Overlapping pair projectors on a graph of eight sites and nine bonds

Each site has d states, and Pᵢⱼ projects two sites on the pair state (i,j) = Σₖ|kk⟩/√d. Enclose the lowest eigenvalue E₀ of
  (a) H = −2P₁₂ − P₁₃ − P₂₄ − P₃₅ − P₃₆ − P₄₇ − P₄₈ − 2P₅₇ − 2P₆₈, with d = 3
  (b) H = −P₁₂ − P₁₃ − P₂₄ − P₃₅ − P₃₆ − P₄₇ − P₄₈ − P₅₇ − P₆₈, with d = 3
  (c) H = −P₁₂ − 3P₁₃ − 3P₂₄ − 3P₃₅ − 2P₃₆ − 3P₄₇ − 2P₄₈ − P₅₇ − P₆₈, with d = 3

Bounds, including intermediate ones, are rounded outwards (lower ones down, upper ones up). Percentages come from the rounded numbers as printed.

(a) Giving each term its own lowest eigenvalue, E₀ ≥ −12. Two projectors that share a site obey PP′P = P/d², so their ranges overlap by 1/d. Divide each bond's coupling into weights w for its two ends. Around one site, Σ wP is then at most the top eigenvalue of the Gram matrix with diagonal w and other entries √(ww′)/d. That matrix is diagonal plus rank one, so a number λ, no less than any w, is at least that eigenvalue if Σ w/(dλ − (d − 1)w) ≤ 1. Split −H into the left sides of
  P₁₂ + P₁₃ ≤ 4/3, as 1/2 + 1/2 = 1
  P₁₂ + P₂₄ ≤ 4/3, as 1/2 + 1/2 = 1
  P₃₅ + P₅₇ ≤ 4/3, as 1/2 + 1/2 = 1
  P₃₆ + P₆₈ ≤ 4/3, as 1/2 + 1/2 = 1
  P₄₇ + P₅₇ ≤ 4/3, as 1/2 + 1/2 = 1
  P₄₈ + P₆₈ ≤ 4/3, as 1/2 + 1/2 = 1
So E₀ ≥ −8.

For an upper bound, take a + b + c with a = (1,2)(3,4)(5,7)(6,8), b = (1,2)(3,5)(4,7)(6,8), c = (1,2)(3,6)(4,8)(5,7). Two such products, drawn together, form loops, and overlap by d^(loops − pairs). Pᵢⱼ multiplies that by 1 if i and j are an odd number of steps apart on a loop, by 1/d if an even number, and by 1/d² if on different loops. So
  ⟨a|H|a⟩ = −(6 + 6/9) = −20/3
  ⟨a|b⟩ = 1/3, ⟨a|H|b⟩ = −(1/3)(8 + 4/9) = −76/27
  ⟨a|c⟩ = 1/3, ⟨a|H|c⟩ = −(1/3)(8 + 4/9) = −76/27
  ⟨b|H|b⟩ = −(6 + 6/9) = −20/3
  ⟨b|c⟩ = 1/9, ⟨b|H|c⟩ = −(1/9)(10 + 2/9) = −92/81
  ⟨c|H|c⟩ = −(6 + 6/9) = −20/3
and ⟨H⟩ = [−20/3 + 2·(−76/27) + 2·(−76/27) − 20/3 + 2·(−92/81) − 20/3]/[1 + 2·(1/3) + 2·(1/3) + 1 + 2·(1/9) + 1] = −2716/369 ≤ −7.3604.

Hence −8 ≤ E₀ ≤ −7.3604, a gap of 11% of the trial energy's depth below the spectrum's mean (at −4/3). Numerically (uncertified) E₀ ≈ −7.6325, so the lower bound has 57% of the slack.

(b) Term by term, E₀ ≥ −9. Split −H into the left sides of
  (1/2)P₁₂ + (1/2)P₁₃ ≤ 2/3, as 0.5/1 + 0.5/1 = 1
  (1/2)P₁₂ + (1/2)P₂₄ ≤ 2/3, as 0.5/1 + 0.5/1 = 1
  (1/2)P₁₃ + (1/2)P₃₅ + (1/2)P₃₆ ≤ 5/6, as 0.5/1.5 + 0.5/1.5 + 0.5/1.5 = 1
  (1/2)P₂₄ + (1/2)P₄₇ + (1/2)P₄₈ ≤ 5/6, as 0.5/1.5 + 0.5/1.5 + 0.5/1.5 = 1
  (1/2)P₃₅ + (1/2)P₅₇ ≤ 2/3, as 0.5/1 + 0.5/1 = 1
  (1/2)P₃₆ + (1/2)P₆₈ ≤ 2/3, as 0.5/1 + 0.5/1 = 1
  (1/2)P₄₇ + (1/2)P₅₇ ≤ 2/3, as 0.5/1 + 0.5/1 = 1
  (1/2)P₄₈ + (1/2)P₆₈ ≤ 2/3, as 0.5/1 + 0.5/1 = 1
So E₀ ≥ −17/3 ≥ −5.6667.

For an upper bound, take a + b + c with a = (1,2)(3,5)(4,7)(6,8), b = (1,2)(3,6)(4,8)(5,7), c = (1,3)(2,4)(5,7)(6,8). So
  ⟨a|H|a⟩ = −(4 + 5/9) = −41/9
  ⟨a|b⟩ = 1/9, ⟨a|H|b⟩ = −(1/9)(7 + 2/9) = −65/81
  ⟨a|c⟩ = 1/9, ⟨a|H|c⟩ = −(1/9)(7 + 2/9) = −65/81
  ⟨b|H|b⟩ = −(4 + 5/9) = −41/9
  ⟨b|c⟩ = 1/9, ⟨b|H|c⟩ = −(1/9)(7 + 2/9) = −65/81
  ⟨c|H|c⟩ = −(4 + 5/9) = −41/9
and ⟨H⟩ = [−41/9 + 2·(−65/81) + 2·(−65/81) − 41/9 + 2·(−65/81) − 41/9]/[1 + 2·(1/9) + 2·(1/9) + 1 + 2·(1/9) + 1] = −499/99 ≤ −5.0404.

Hence −5.6667 ≤ E₀ ≤ −5.0404, a gap of 16% of the trial energy's depth below the spectrum's mean (at −1). Numerically E₀ ≈ −5.2616, so the lower bound has 65% of the slack.

(c) Term by term, E₀ ≥ −19. Split −H into the left sides of
  (1/2)P₁₂ + (1/2)P₁₃ ≤ 2/3, as 0.5/1 + 0.5/1 = 1
  (1/2)P₁₂ + (1/2)P₂₄ ≤ 2/3, as 0.5/1 + 0.5/1 = 1
  (5/2)P₁₃ + (5/2)P₃₅ + (3/2)P₃₆ ≤ 3.72, as 2.5/6.16 + 2.5/6.16 + 1.5/8.16 ≤ 0.9956
  (5/2)P₂₄ + (5/2)P₄₇ + (3/2)P₄₈ ≤ 3.72, as 2.5/6.16 + 2.5/6.16 + 1.5/8.16 ≤ 0.9956
  (1/2)P₃₅ + (1/2)P₅₇ ≤ 2/3, as 0.5/1 + 0.5/1 = 1
  (1/2)P₃₆ + (1/2)P₆₈ ≤ 2/3, as 0.5/1 + 0.5/1 = 1
  (1/2)P₄₇ + (1/2)P₅₇ ≤ 2/3, as 0.5/1 + 0.5/1 = 1
  (1/2)P₄₈ + (1/2)P₆₈ ≤ 2/3, as 0.5/1 + 0.5/1 = 1
So E₀ ≥ −11.44.

For an upper bound, take 2a + 2b + c with a = (1,2)(3,5)(4,7)(6,8), b = (1,3)(2,4)(5,7)(6,8), c = (1,3)(2,5)(4,7)(6,8). So
  ⟨a|H|a⟩ = −(8 + 11/9) = −83/9
  ⟨a|b⟩ = 1/9, ⟨a|H|b⟩ = −(1/9)(15 + 4/9) = −139/81
  ⟨a|c⟩ = 1/3, ⟨a|H|c⟩ = −(1/3)(11 + 8/9) = −107/27
  ⟨b|H|b⟩ = −(8 + 11/9) = −83/9
  ⟨b|c⟩ = 1/3, ⟨b|H|c⟩ = −(1/3)(11 + 8/9) = −107/27
  ⟨c|H|c⟩ = −(7 + 12/9) = −25/3
and ⟨H⟩ = [4·(−83/9) + 8·(−139/81) + 4·(−107/27) + 4·(−83/9) + 4·(−107/27) − 25/3]/[4 + 8·(1/9) + 4·(1/3) + 4 + 4·(1/3) + 1] ≤ −10.1583.

Hence −11.44 ≤ E₀ ≤ −10.1583, a gap of 16% of the trial energy's depth below the spectrum's mean (at −19/9). Numerically E₀ ≈ −10.7922, so the lower bound has 51% of the slack.